Moment hierarchy for the mixed-field Ising model on the Kekulé honeycomb lattice, J = (−1, 1), g = 0.8, h = 0.8

Spins 1/2 with Pauli matrices X, Y, Z sit on the infinite Kekulé honeycomb lattice. Its 2D cell has six sites (A1 to A6), and A6(0,−1) is A6 shifted by (0,−1) cells. Each cell's nine bonds form two symmetry classes:
class 1, J₁ = −1: A1–A2, A1–A4, A2–A3, A3–A6, A4–A5, A5–A6 (making hexagons)
class 2, J₂ = 1: A1–A6(0,−1), A2–A5(1,−1), A3–A4(1,0) (making dimers)
H = Σ J ZᵢZⱼ − h Σ Xᵢ − g Σ Zᵢ counts each bond once, with g = 0.8 and h = 0.8. Bound the ground-state energy per site, e.

Bounds and proved ranges are rounded outwards (lower ends down, upper ends up). Gaps and percentages come from the printed numbers.

Let z₁, z₂ be the means of ⟨ZZ⟩ over each class, x that of ⟨X⟩ over the sites and m that of ⟨Z⟩ over the sites. Then e = −z₁ + 0.5 z₂ − 0.8 x − 0.8 m. A site's X term anticommutes with its half of its bonds plus its Z term, of norm 2.3. Their squares add, so e ≥ −√(0.8² + 2.3²) ≥ −2.4352.

Any state bounds e from above. These repeat a unit along the given cell vectors, perhaps with commuting or disjoint gates on top, so that interval arithmetic can evaluate them on the infinite lattice.
optimized unit | repeated by | e ≤
18 unentangled spins | (1,1) (1,−2) | −1.5666
18 spins with 27 commuting gates exp(−iθSᶻSᶻ), one a bond, in local axes | (1,1) (1,−2) | −1.5692
one 14-site and one 4-site cluster | (1,1) (1,−2) | −1.5683
one 14-site and one 4-site cluster joined by three 4-site and one 3-site gate | (1,1) (1,−2) | −1.5694

The matrix ⟨P†Q⟩ over any list of operators is positive semidefinite in every state. A ground state averaged over symmetries keeps its energy, so entries can be equated under translations and 12 point operations, and many vanish or coincide by spin symmetries and time reversal. Optimizing over the remaining entries, or moments, is a semidefinite program, whose dual certificate is verified in interval arithmetic. The list is centred on A1, with 1 included, and reach is the sum of an operator's sites' distances from the centre, in bonds. For example, with A1, A2, A6(0,−1), A4 as sites 0 to 3, the matrix's real part includes
P \ Q | Z₀ | Z₁ | Z₂ | Z₃ | iY₀
Z₀ | 1 | z₁ | z₂ | z₁ | x
Z₁ | z₁ | 1 | ⟨Z₁Z₂⟩ | ⟨Z₁Z₃⟩ | 0
Z₂ | z₂ | ⟨Z₁Z₂⟩ | 1 | ⟨Z₁Z₂⟩ | 0
Z₃ | z₁ | ⟨Z₁Z₃⟩ | ⟨Z₁Z₂⟩ | 1 | 0
iY₀ | x | 0 | 0 | 0 | 1

rung | operators added (how many) | moments | e ≥ | relative gap to −1.5694 | uncertified z₁, z₂, x, m | seconds
1 | X, Y, Z to reach 1 (12); H's own bond strings to reach 1 (3) | 24 | −1.6783 | 6.9% | 0.86, −0.75, 0.43, 0.12 | <0.1
2 | X, Y, Z to reach 2 (30); H's own bond strings to reach 5 (21) | 141 | −1.6164 | 3.0% | 0.85, −0.33, 0.42, 0.34 | <0.1
3 | other Pauli strings on bonds to reach 1 (24) | 301 | −1.5810 | 0.74% | 0.86, −0.30, 0.38, 0.33 | 0.1
4 | products of spins two steps apart to reach 2 (81) | 881 | −1.5748 | 0.34% | 0.86, −0.31, 0.37, 0.33 | 0.8
5 | three-spin products to reach 2 (81) | 1165 | −1.5737 | 0.27% | 0.87, −0.31, 0.37, 0.33 | 2
6 | X, Y, Z to reach 4 (93); other Pauli strings on bonds to reach 3 (72); three-spin products to reach 3 (243) | 5749 | −1.5709 | 0.096% | 0.87, −0.32, 0.35, 0.32 | 75
Three-spin products live on connected triples.

Starting from rung 5's −1.5737, each group of operators is either dropped or extended by one shell, and the extensions' gains were used to choose rung 6:
operators | e ≥ if dropped | next reach (how many) | moments | e ≥ if extended
X, Y, Z | −1.5741 | 3 (57) | 2072 | −1.5728
H's own bond strings | −1.5744 | 7 (36) | 1740 | −1.5737
other Pauli strings on bonds | −1.5739 | 3 (72) | 2308 | −1.5722
products of spins two steps apart | −1.5754 | not run | – | –
three-spin products | −1.5748 | 3 (243) | 3078 | −1.5716
Dropping products of spins two steps apart costs most, 0.0017 or 40% of that rung's gap. Of the extensions that were run, that of three-spin products gains most, 0.0021 or 49% of that rung's gap. Adding other Pauli strings on bonds gained 0.0354 at first, but only 0.0002 of that is lost by dropping them now.

Rung 6 raises the −2.4352 found by hand to −1.5709, with a separate certificate that isn't printed. So −1.5709 ≤ e ≤ −1.5694. Diagonalizing 12 sites with periods (1,0) (1,−2) gives an uncertified −1.4893, which the upper bound rules out for the infinite lattice. Minimizing and maximizing a mean under rung 5 and e ≤ −1.5694 bounds it too.
symmetry-averaged mean | rung 6, uncertified | best trial state | proved range
z₁ | 0.872 | 0.877 | 0.812 to 0.909
z₂ | −0.317 | −0.320 | −0.363 to −0.220
x | 0.351 | 0.343 | not run
m | 0.324 | 0.323 | 0.297 to 0.374
ZZ on A1–A3 (2 steps) | 0.866 | not run | 0.796 to 0.907
ZZ on A1–A3(−1,0) (2 steps) | −0.275 | not run | −0.305 to −0.184
ZZ on A1–A6 (3 steps) | 0.864 | not run | 0.790 to 0.908
ZZ on A1–A2(−1,0) (3 steps) | −0.235 | not run | not run
ZZ on A1–A1(1,0) (4 steps) | −0.274 | not run | not run

At other values of h, rung 5 and a state with commuting gates, its repeating unit and angles chosen afresh for each row, give these bounds, beside the rung's uncertified means:
h | e ≥ | e ≤ | relative gap | z₁ | z₂ | x | m | ZZ on A1–A3
0.2 | −1.4419 | −1.4418 | 0.0069% | 0.99 | −0.33 | 0.09 | 0.33 | 0.99
0.4 | −1.4675 | −1.4672 | 0.020% | 0.97 | −0.33 | 0.17 | 0.33 | 0.97
0.6 | −1.5110 | −1.5097 | 0.086% | 0.93 | −0.33 | 0.26 | 0.33 | 0.93
1 | −1.6579 | −1.5916 | 4.2% | 0.78 | −0.26 | 0.48 | 0.34 | 0.76
1.2 | −1.7660 | −1.7190 | 2.7% | 0.66 | −0.15 | 0.60 | 0.38 | 0.62
1.6 | −2.0437 | −2.0167 | 1.3% | 0.48 | 0.01 | 0.76 | 0.44 | 0.39